Six protons and seven neutrons in the 0g9/2 shell with pairing and a quadrupole force: bounds on the lowest I = 37/2, T = 1/2 level

Six protons and seven neutrons occupy one j = 9/2 orbit, a finite basis of 20 states, as in the simplest model of ⁹³Pd on a ⁸⁰Zr core. In MeV,
H = −1.5 n₀ − 0.88 n₁ − 0.65 n₂ − 0.35 n₃ − 0.02 n₄ + 0.29 n₅ + 0.48 n₆ + 0.48 n₇ + 0.18 n₈ − 0.55 n₉,
where n_J counts the pairs of angular momentum J = 0, …, 9 (isospin 1 for even J, 0 for odd). The pair energies are those of a quadrupole–quadrupole attraction, rounded, with a further 0.5 MeV of attraction for J = 0. Bound E, the lowest of the six levels with total spin I = 37/2 and isospin T = 1/2.

Bounds are rounded outwards (lower ones down, upper ones up), and the certificate's collected terms down. Gaps and percentages come from the printed numbers.

⟨H⟩ depends only on the mean n_J ≥ 0, so minimizing it under any conditions that every state obeys bounds E from below. There are 13·12/2 = 78 pairs, so E ≥ 78·(−1.5) = −117. Written as a sum over pairs, T² fixes Y = n₀ + n₂ + n₄ + n₆ + n₈ at T(T + 1)/2 + 3·13·11/8 = 54. Likewise I² fixes X = 2 n₁ + 6 n₂ + 12 n₃ + 20 n₄ + 30 n₅ + 42 n₆ + 56 n₇ + 72 n₈ + 90 n₉ at I(I + 1) + 13·11·j(j + 1) = 1443/4 + 14157/4 = 3900. These sum rules give −53.60, at n₀ = 179/6, n₈ = 145/6 and n₉ = 24.

The square of the rank-k multipole operator (k = 2, …, 9) can't be negative. Recoupled into pairs, it is G_k = 13 + 2 Σ R_k(J) n_J ≥ 0, with R_k(J) = −10(−1)^J{9/2 9/2 J; 9/2 9/2 k} (a 6j symbol). The isovector one (k ≥ 1) is G′_k = 39 + 2 (Σ_(J even) − 3 Σ_(J odd)) R_k(J) n_J ≥ 0. The seven holes form pairs too. In a channel of w = 2J + 1 (singlet) or 3(2J + 1) (triplet) states, reordering the operators counts h_J = n_J + w(1 − 2·13/20) ≥ 0 of them, so n₀ ≥ 9/10, n₁ ≥ 9/10, n₂ ≥ 9/2, n₃ ≥ 21/10, n₄ ≥ 81/10, n₅ ≥ 33/10, n₆ ≥ 117/10, n₇ ≥ 9/2, n₈ ≥ 153/10 and n₉ ≥ 57/10. The SO(5) quasi-spin Casimir gives n₀ = [(13 − v)(13 − v)/4 + t(t + 1) − 3/4]/10 at seniority v and reduced isospin t. State counting allows (v, t) = (5, 1/2) and (7, 1/2), with n₀ = 8/5 and 9/10, so n₀ ≤ 8/5.

Of these 28 inequalities the minimum violates 17. Each step imposes the violated one that raises the bound most. Only the closest runners-up are named, and bounds come from the unrounded minima.
1. G₃ = 13 − (6006 n₀ + 4550 n₁ + 2093 n₂ − 555 n₃ − 2429 n₄ − 2709 n₅ − 1120 n₆ + 1568 n₇ + 2940 n₈ − 1764 n₉)/3003 is −56.2 there. Imposing G₃ ≥ 0 gives E ≥ −31.04, at n₀ ≈ 13.75, n₄ ≈ 22.27, n₈ ≈ 17.98 and n₉ = 24. In its place, n₀ ≤ 8/5 would give −31.74, G′₃ (which was −87) would give −33.85 and G₉ (which was −47) would give −33.89.
2. G′₁ = 39 − (198 n₀ − 570 n₁ + 174 n₂ − 450 n₃ + 118 n₄ − 234 n₅ + 30 n₆ + 78 n₇ − 90 n₈ + 486 n₉)/99 is −117 there. Imposing G′₁ ≥ 0 gives E ≥ −14.98, at n₀ ≈ 5.60, n₃ ≈ 9.24, n₄ ≈ 19.69, n₈ ≈ 28.71 and n₉ ≈ 14.76. In its place, n₇ ≥ 9/2 would give −21.70, G₉ (which was −20) would give −21.77 and G′₂ (which was −18) would give −23.20.
3. Imposing n₇ ≥ 9/2 gives E ≥ −9.05, at n₀ ≈ 4.40, n₃ = 233/32, n₄ ≈ 21.36, n₇ = 9/2, n₈ ≈ 28.25 and n₉ = 391/32. In its place, n₆ ≥ 117/10 would give −11.63.
4. Imposing n₆ ≥ 117/10 gives E ≥ −5.70, at n₀ ≈ 5.47, n₃ = 233/32, n₄ ≈ 13.12, n₆ = 117/10, n₇ = 9/2, n₈ ≈ 23.71 and n₉ = 391/32. In its place, G₄ (which was −21) would give −6.00.
5. Imposing n₅ ≥ 33/10 gives E ≥ −4.26, at n₀ ≈ 6.06, n₃ ≈ 4.74, n₄ ≈ 12.31, n₅ = 33/10, n₆ = 117/10, n₇ = 9/2, n₈ ≈ 23.94 and n₉ ≈ 11.46. In its place, G₇ (which was −15) would give −4.47.
6. Imposing n₀ ≤ 8/5 gives E ≥ −2.85, at n₀ = 8/5, n₁ ≈ 4.20, n₂ ≈ 4.36, n₄ ≈ 12.95, n₅ = 33/10, n₆ = 117/10, n₇ = 9/2, n₈ ≈ 23.39 and n₉ ≈ 12.00. In its place, n₂ ≥ 9/2 would give −3.26.
7. G′₂ = 39 + (66 n₀ − 174 n₁ + 43 n₂ − 69 n₃ + n₄ + 57 n₅ − 32 n₆ + 96 n₇ − 12 n₈ − 108 n₉)/33 is −14.2 there. Imposing G′₂ ≥ 0 gives E ≥ −2.59, at n₀ = 8/5, n₁ ≈ 0.898, n₂ ≈ 7.10, n₃ ≈ 3.73, n₄ ≈ 9.47, n₅ = 33/10, n₆ = 117/10, n₇ = 9/2, n₈ ≈ 24.13 and n₉ ≈ 11.57. In its place, n₃ ≥ 21/10 would give −2.70.
8. G′₃ = 39 − (6006 n₀ − 13650 n₁ + 2093 n₂ + 1665 n₃ − 2429 n₄ + 8127 n₅ − 1120 n₆ − 4704 n₇ + 2940 n₈ + 5292 n₉)/3003 is −1.01 there. Imposing G′₃ ≥ 0 gives E ≥ −2.49, at n₀ = 8/5, n₁ ≈ 1.00, n₂ ≈ 6.97, n₃ ≈ 3.57, n₄ ≈ 9.63, n₅ = 33/10, n₆ = 117/10, n₇ ≈ 4.59, n₈ ≈ 24.10 and n₉ ≈ 11.54. In its place, G₄ (which was −0.14) would give −2.57.
Now all 28 hold, and n₇ ≥ 9/2 is no longer tight. For a certificate, subtract the conditions with rounded multipliers, collect terms, and give all 78 pairs the lowest coefficient:
H ≥ H − 0.29087 G₃ − 0.11435 G′₁ − 0.42985 h₆ − 0.004893 h₅ − 0.35026 (8/5 − n₀) − 0.16646 G′₂ − 0.096797 G′₃ − 0.20896 (Y − 54) − 0.013816 (X − 3900)
≥ 51.1432 − 0.6876 n₀ − 0.6876 n₁ − 0.6876 n₂ − 0.6877 n₃ − 0.6876 n₄ − 0.6877 n₅ − 0.6876 n₆ − 0.6876 n₇ − 0.6877 n₈ − 0.6876 n₉
≥ 51.1432 − 78·0.6877 ≥ −2.50. The unrounded certificate, which isn't printed, proves the stronger −2.49.
Leaving out one group at a time, the linear program falls to −4.81 without the G′_k, to −3.42 without the odd-rank G_k, to −3.13 without the hole pairs and to −2.99 without seniority, and can spare the even-rank G_k.

Trial states in this sector bound E from above. One of greatest G₂, with n_J ≈ 1.29, 1.10, 5.42, 2.55, 9.84, 4.01, 14.73, 6.10, 22.72, 10.24, gives E ≤ 2.10. The best I = 37/2, T = 1/2 vector in 19 determinants (10 ms), with n_J ≈ 1.39, 1.10, 5.38, 2.54, 9.71, 4.01, 14.77, 6.16, 22.75, 10.19, gives E ≤ 2.08. The best vector's excess of 4.58 MeV over −2.50 comes from the certificate's terms (multiplier times value in the unrounded state), led by 0.42985·3.07 for h₆ (29%), 0.16646·6.86 for G′₂ (25%), 0.29087·2.76 for G₃ (18%), 0.096797·7.98 for G′₃ (17%) and 0.11435·3.90 for G′₁ (10%).

For O of the form a†a†a† (T1) or a†a†a (T2), the three-body terms of O†O + OO† ≥ 0 cancel, which leaves 49 matrix conditions on the n_J, of size ≤ 10. Step 8 violates 16, above all T2 at rank 5/2 and isospin 1/2. That one implies 16 n₀ + 31 n₁ + 8 n₂ − 13 n₃ + 8 n₄ − 13 n₅ + 26 n₆ + 111 n₇ − 34 n₈ − 28 n₉ ≥ 0, where step 8 has −229, and this cut alone gives −0.94. With all 49, a minimum (uncertified) has n_J ≈ 1.60, 1.18, 5.45, 2.64, 9.90, 3.79, 14.01, 5.91, 23.04, 10.48.
conditions | E ≥ | gap | time
sum rules | −53.60 | 2812% | <1 ms
linear program | −2.49 | 231% | 3 ms
+ T1 | −2.49 | 231% | 20 ms
+ T2 | 0.94 | 58% | 60 ms
Gaps to the upper bound are shares of the 1.98 MeV spread of the pair energies. So 0.94 ≤ E ≤ 2.08 MeV, with the lower bound from the T2 row, whose own certificate isn't printed.

Nearby spins have these numbers of levels, two lower bounds and upper bound.
I | levels | linear program | + T1, T2 | E ≤
29/2 | 25 | −4.04 | −1.21 | 0.34
31/2 | 18 | −3.73 | −0.75 | 1.46
33/2 | 14 | −3.41 | −0.25 | 1.21
35/2 | 9 | −2.95 | 0.38 | 2.01
37/2 | 6 | −2.49 | 0.94 | 2.08
39/2 | 4 | −1.64 | 1.85 | 3.30
41/2 | 2 | −1.11 | 2.45 | 3.25
43/2 | 1 | −0.39 | 3.08 | 4.39
A further trial vector, of unrestricted spin, puts the lowest T = 1/2 level at or below −3.58. Run on all 23 possible spins, listed or not, the linear program leaves I ≤ 31/2 for it, the least bound among the rest being −3.41 at I = 33/2. Adding T1 and T2 leaves I ≤ 17/2, the least bound among the rest being −3.31 at I = 19/2.